Ground state of a quantum tree with eight Dirichlet ends

The wires are AB, AC, BD, BE, DF, EG, GH, GI, IJ, JK, KL, LM, LN, AO, BO, DO, EO, GO, IO, JO, KO of length 1. On each, the Hamiltonian is −d²/dx². At an end marked O, ψ = 0. At the vertices A to N, ψ is continuous and its outgoing slopes add up to zero. Bound the lowest level λ₁.

Bounds are rounded outwards (lower ones down, upper ones up), and the tabulated energies are rounded up. Gaps come from the printed bounds.

The total length is 21, and cutting AC, DF, GH, KL, LM or LN would isolate a part from O, so rearrangement onto an interval with one free end gives λ₁ ≥ π²/1764 ≥ 0.00559.

The torsion function w solves −w″ = 1. Its vertex values, named after the vertices, obey Σ(own − neighbour's)/ℓ = Σℓ/2, summed over a vertex's wires, of lengths ℓ:

6A − 2B − 2C = 3
−A + 4B − D − E = 2
−2A + 2C = 1
−2B + 6D − 2F = 3
−2B + 6E − 2G = 3
−2D + 2F = 1
−E + 4G − H − I = 2
−2G + 2H = 1
−2G + 6I − 2J = 3
−2I + 6J − 2K = 3
−2J + 6K − 2L = 3
−2K + 6L − 2M − 2N = 3
−2L + 2M = 1
−2L + 2N = 1

So (A, B, C, D, E, F, G, H, I, J, K, L, M, N) = (920, 908, 1153, 920, 860, 1153, 973, 1206, 894, 1010, 1437, 2602, 2835, 2835)/466.

wire | ℓ | w, with x from the first end | maximum | ∫w | ∫w²
AB | 1 | 460/233 + 221x/466 − x²/2 | 2.087 at x = 221/466 | 2.045 | 4.18
AC | 1 | 460/233 + x − x²/2 | 2.474 at C | 2.308 | 5.35
BD | 1 | 454/233 + 245x/466 − x²/2 | 2.087 at x = 245/466 | 2.045 | 4.18
BE | 1 | 454/233 + 185x/466 − x²/2 | 2.027 at x = 185/466 | 1.980 | 3.92
DF | 1 | 460/233 + x − x²/2 | 2.474 at F | 2.308 | 5.35
EG | 1 | 430/233 + 173x/233 − x²/2 | 2.121 at x = 173/233 | 2.050 | 4.21
GH | 1 | 973/466 + x − x²/2 | 2.588 at H | 2.421 | 5.88
GI | 1 | 973/466 + 77x/233 − x²/2 | 2.143 at x = 77/233 | 2.087 | 4.36
IJ | 1 | 447/233 + 349x/466 − x²/2 | 2.199 at x = 349/466 | 2.126 | 4.53
JK | 1 | 505/233 + 330x/233 − x²/2 | 3.084 at K | 2.709 | 7.41
KL | 1 | 1437/466 + 3x − x²/2 | 5.584 at L | 4.417 | 20.03
LM | 1 | 1301/233 + x − x²/2 | 6.084 at M | 5.917 | 35.03
LN | 1 | 1301/233 + x − x²/2 | 6.084 at N | 5.917 | 35.03
AO | 1 | 460/233 − 687x/466 − x²/2 | 1.974 at A | 1.070 | 1.47
BO | 1 | 454/233 − 675x/466 − x²/2 | 1.948 at B | 1.058 | 1.44
DO | 1 | 460/233 − 687x/466 − x²/2 | 1.974 at D | 1.070 | 1.47
EO | 1 | 430/233 − 627x/466 − x²/2 | 1.845 at E | 1.006 | 1.30
GO | 1 | 973/466 − 370x/233 − x²/2 | 2.088 at G | 1.127 | 1.64
IO | 1 | 447/233 − 661x/466 − x²/2 | 1.918 at I | 1.043 | 1.40
JO | 1 | 505/233 − 777x/466 − x²/2 | 2.167 at J | 1.167 | 1.75
KO | 1 | 1437/466 − 602x/233 − x²/2 | 3.084 at K | 1.625 | 3.44

For a positive function, the least value of −w″/w is a lower bound (Barta), so λ₁ ≥ 1/max w ≥ 0.1643. As a trial state, w gives λ₁ ≤ ∫w/∫w² ≈ 47.50/153.4, at most 0.3097.

Grounding one more vertex (ψ = 0 there) gives a lowest level of at most λ₂. The new torsion function peaks at 6.077 for A, 6.062 for B, 6.080 for C, 6.077 for D, 205/34 for E, 6.080 for F, 77/13 for G, 6.022 for H, 57/10 for I, 5 for J, 3 for K, 2.4695 for L, 2.508 for M and 2.508 for N. With L grounded it has A = 1483/754, B = 729/377, C = 930/377, D = 1483/754, E = 679/377, F = 930/377, G = 1485/754, H = 931/377, I = 606/377, J = 510/377, K = 717/754, M = 1/2, N = 1/2 and peaks at H, so Barta gives λ₂ ≥ 0.404.

With more digits, the energy of w is 47.496/153.37 ≈ 0.30968, and its variance is 21/153.37 − 0.30968² ≈ 0.04102. Temple's bound is 0.30968 − 0.04102/(0.404 − 0.30968), which leaves nothing. Each further step solves −v″ = w and replaces w by v. The table gives its energy and variance, and Temple's bound both with λ₂ ≥ 0.404 and with λ₂ ≥ 0.529, which an exact count of levels proves.

step | upper | variance | lower, with 0.404 | with 0.529 | smaller gap/upper | time so far
1 | 0.3097 | 0.04102 | no bound | 0.1226 | 60% | <1 ms
2 | 0.23378 | 0.00584 | 0.1994 | 0.2139 | 8.5% | 4 ms
3 | 0.21804 | 0.001014 | 0.2125 | 0.2147 | 1.5% | 7 ms
4 | 0.215362 | 0.0001666 | 0.21447 | 0.21483 | 0.25% | 10 ms

With the bound on λ₂ at 2.46 times the last energy, this converges slowly. On a wire of length ℓ, a solution of energy k² is fixed by its end values, which allows an exact count. The number of levels below k² is Σ⌊kℓ/π⌋ plus the number of negative Gaussian pivots of the vertex matrix with diagonal Σ cot kℓ and off-diagonals −1/sin kℓ.

Here every kℓ is below π, so only the pivots count.

k | pivots, A to N | count
0.4635 | 6.00, 7.17, 1.07, 5.24, 5.13, 1.03, 7.01, 1.29, 4.89, 4.98, 5.00, 5.00, 1.00, 1.7×10⁻⁵ | 0
0.4636 | 6.00, 7.17, 1.07, 5.24, 5.13, 1.03, 7.01, 1.29, 4.89, 4.98, 5.00, 5.00, 1.00, −0.00048 | 1

The count alone gives 0.214832 ≤ λ₁ ≤ 0.214925.